Ground-state bootstrap of three coupled Kerr oscillators with three-photon driving

Bosonic modes a, b and c have, with no cut-off on the number of quanta,
  H = a†²a² + 2a†a − 0.5(a†³ + a³) + b†²b² + 2b†b − 0.5(b†³ + b³) + c†²c² + 2c†c − 0.5(c†³ + c³) + 0.5(a†b + b†a) + 0.5(b†c + c†b).
Bound its lowest eigenvalue E₀ on both sides.

Bounds, including derived ones, are rounded outwards (lower ones down, upper ones up). Widths and growth factors come from the printed numbers.

H conserves a†a + b†b + c†c modulo 3. Means are taken in a ground state, averaged over all phase rotations that fix H, (a, c) → (c, a) and complex conjugation, so they are real. The equations of motion are
  [a, H] = 2a†a² − 1.5a†² + 2a + 0.5b
  [b, H] = 2b†b² − 1.5b†² + 0.5a + 2b + 0.5c
  [c, H] = 2c†c² − 1.5c†² + 0.5b + 2c
Stationarity, ⟨[O, H]⟩ = 0, gives
  O = a†b: −2⟨a†b†a²⟩ + 2⟨b†²ab⟩ + 1.5⟨a²b⟩ − 1.5⟨ab²⟩ + 0.5⟨a†a⟩ + 0.5⟨c†a⟩ − 0.5⟨b†b⟩ = 0
  O = a³: 6⟨a†a⁴⟩ − 4.5⟨a†²a²⟩ + 12⟨a³⟩ + 1.5⟨a²b⟩ − 9⟨a†a⟩ − 3 = 0
  O = b³: 6⟨b†b⁴⟩ − 4.5⟨b†²b²⟩ + 1.5⟨ab²⟩ + 12⟨b³⟩ + 1.5⟨b²c⟩ − 9⟨b†b⟩ − 3 = 0
  O = c³: 6⟨c†c⁴⟩ − 4.5⟨c†²c²⟩ + 1.5⟨bc²⟩ + 12⟨c³⟩ − 9⟨c†c⟩ − 3 = 0
  O = c†b: 2⟨b†c†b²⟩ − 2⟨c†²bc⟩ − 1.5⟨b²c⟩ + 1.5⟨bc²⟩ + 0.5⟨c†a⟩ − 0.5⟨b†b⟩ + 0.5⟨c†c⟩ = 0
No operator lowers the ground energy, so ⟨O†[H, O]⟩ ≥ 0:
  O = a: −2⟨a†²a²⟩ + 1.5⟨a³⟩ − 2⟨a†a⟩ − 0.5⟨b†a⟩ ≥ 0
  O = a†: 2⟨a†²a²⟩ − 1.5⟨a³⟩ + 6⟨a†a⟩ + 0.5⟨b†a⟩ + 2 ≥ 0
  O = b: −2⟨b†²b²⟩ + 1.5⟨b³⟩ − 0.5⟨b†a⟩ − 2⟨b†b⟩ − 0.5⟨c†b⟩ ≥ 0
  O = b†: 2⟨b†²b²⟩ − 1.5⟨b³⟩ + 0.5⟨b†a⟩ + 6⟨b†b⟩ + 0.5⟨c†b⟩ + 2 ≥ 0
  O = a†a: 4.5⟨a³⟩ − 0.5⟨b†a⟩ ≥ 0
  O = a†b: 2⟨a†²b†a²b⟩ − 2⟨a†b†²ab²⟩ − 1.5⟨b†a³b⟩ + 1.5⟨a†ab³⟩ − 0.5⟨a†b†a²⟩ + 4⟨a†b†ab⟩ − 0.5⟨a†c†ab⟩ + 0.5⟨b†²ab⟩ − 2⟨b†²b²⟩ + 1.5⟨b³⟩ − 0.5⟨b†a⟩ − 0.5⟨c†b⟩ ≥ 0

For a short certificate, H equals −0.6432 + Σ v†Gv, where the positive pivots of G's Gaussian elimination show that it is a sum of squares:
  v = (c², b², a², c†, b†, a†), G = [0.9703, 0, 0, −0.274, 0.037, −0.0049; 0, 1, 0, 0, −0.5, 0; 0, 0, 1, 0, 0, −0.5; −0.274, 0, 0, 0.0788, −0.01, 0.001; 0.037, −0.5, 0, −0.01, 0.253, 0; −0.0049, 0, −0.5, 0.001, 0, 0.252], pivots ≈ 0.97, 1.0, 1.0, 0.0014, 0.0014, 0.0018
    v†Gv = a†²a² + b†²b² + 0.9703c†²c² − 0.5(a†³ + a³) − 0.0049(a†c†² + ac²) − 0.5(b†³ + b³) + 0.037(b†c†² + bc²) − 0.274(c†³ + c³) + 0.252a†a + 0.001(a†c + c†a) + 0.253b†b − 0.01(b†c + c†b) + 0.0788c†c + 0.5838
  v = (c†², c, b, a), G = [0.0297, −0.226, −0.037, 0.0049; −0.226, 1.8024, 0.51, −0.001; −0.037, 0.51, 1.747, 0.5; 0.0049, −0.001, 0.5, 1.748], pivots ≈ 0.030, 0.083, 1.1, 1.6
    v†Gv = 0.0297c†²c² + 0.0049(a†c†² + ac²) − 0.037(b†c†² + bc²) − 0.226(c†³ + c³) + 1.748a†a + 0.5(a†b + b†a) − 0.001(a†c + c†a) + 1.747b†b + 0.51(b†c + c†b) + 1.9212c†c + 0.0594
So E₀ ≥ −0.6432.

By themselves, squares O†O with O above degree 2 add nothing, since their leading terms can't cancel. They count in the rows that impose both ⟨O†O⟩ ≥ 0 and ⟨O†[H, O]⟩ ≥ 0. The table has the least and greatest ⟨H⟩ that the constraints allow, for all O up to a degree, from exactly checked semidefinite duals. The width between them is relative to 0.399, the best upper bound's gain over the best coherent state, whose energy is about 0.

constraints | free moments | lower | upper | width | seconds
squares only | 23 | −0.4060 | none | — | 0.08
both, degree 2 | 46 | −0.4060 | −0.197 | 0.52 | 0.2
both, degree 3 | 171 | −0.4016 | −0.322 | 0.20 | 4

A trial state with 18 oscillator states a mode gives E₀ ≤ −0.3994. With constraints left out at degree 3, each bound's distance from the opposite end of the best interval, [−0.4016, −0.3994], grows by the factor in brackets:

restriction | lower | upper
O above degree 2 only annihilates | −0.4057 (×2.9) | −0.308 (×1.2)
O above degree 2 has at most one creation operator | −0.4056 (×2.8) | −0.309 (×1.2)
no O above degree 2 mixes modes | −0.4022 (×1.3) | −0.320 (×1.0)
⟨O†[H, O]⟩ ≥ 0 only to degree 2, stationarity kept | −0.4055 (×2.8) | −0.309 (×1.2)
⟨O†O⟩ only to degree 2 | −0.4060 (×3.0) | −0.199 (×2.5)

With ⟨H⟩ at most the trial state's energy, the constraints bound other means, beside uncertified values.

mean of | certified at degree 3 | an optimum with squares only
a†a | [0.0363, 0.0385] | 0.038
b†b | [0.0373, 0.0404] | 0.039
a†²a² | [0.0763, 0.0794] | 0.081
a†b + b†a | [−0.0114, −0.0077] | −0.0098
a†b†ab | [0.0014, 0.0038] | 0.11

The vacuum gives E₀ ≤ 0. On the Fock states |0, 0, 0⟩, |0, 0, 3⟩, |0, 3, 0⟩, |0, 6, 0⟩, |3, 0, 0⟩,
  H = [0, −0.5√6, −0.5√6, 0, −0.5√6; −0.5√6, 12, 0, 0, 0; −0.5√6, 0, 12, −√30, 0; 0, 0, −√30, 42, 0; −0.5√6, 0, 0, 0, 12],
and the vector (1, 0.1, 0.11, 0.01, 0.1) gives E₀ ≤ −0.370. The ratio ⟨a†²a²⟩/⟨a†a⟩² is in [51.4, 60.3], so the quanta are bunched.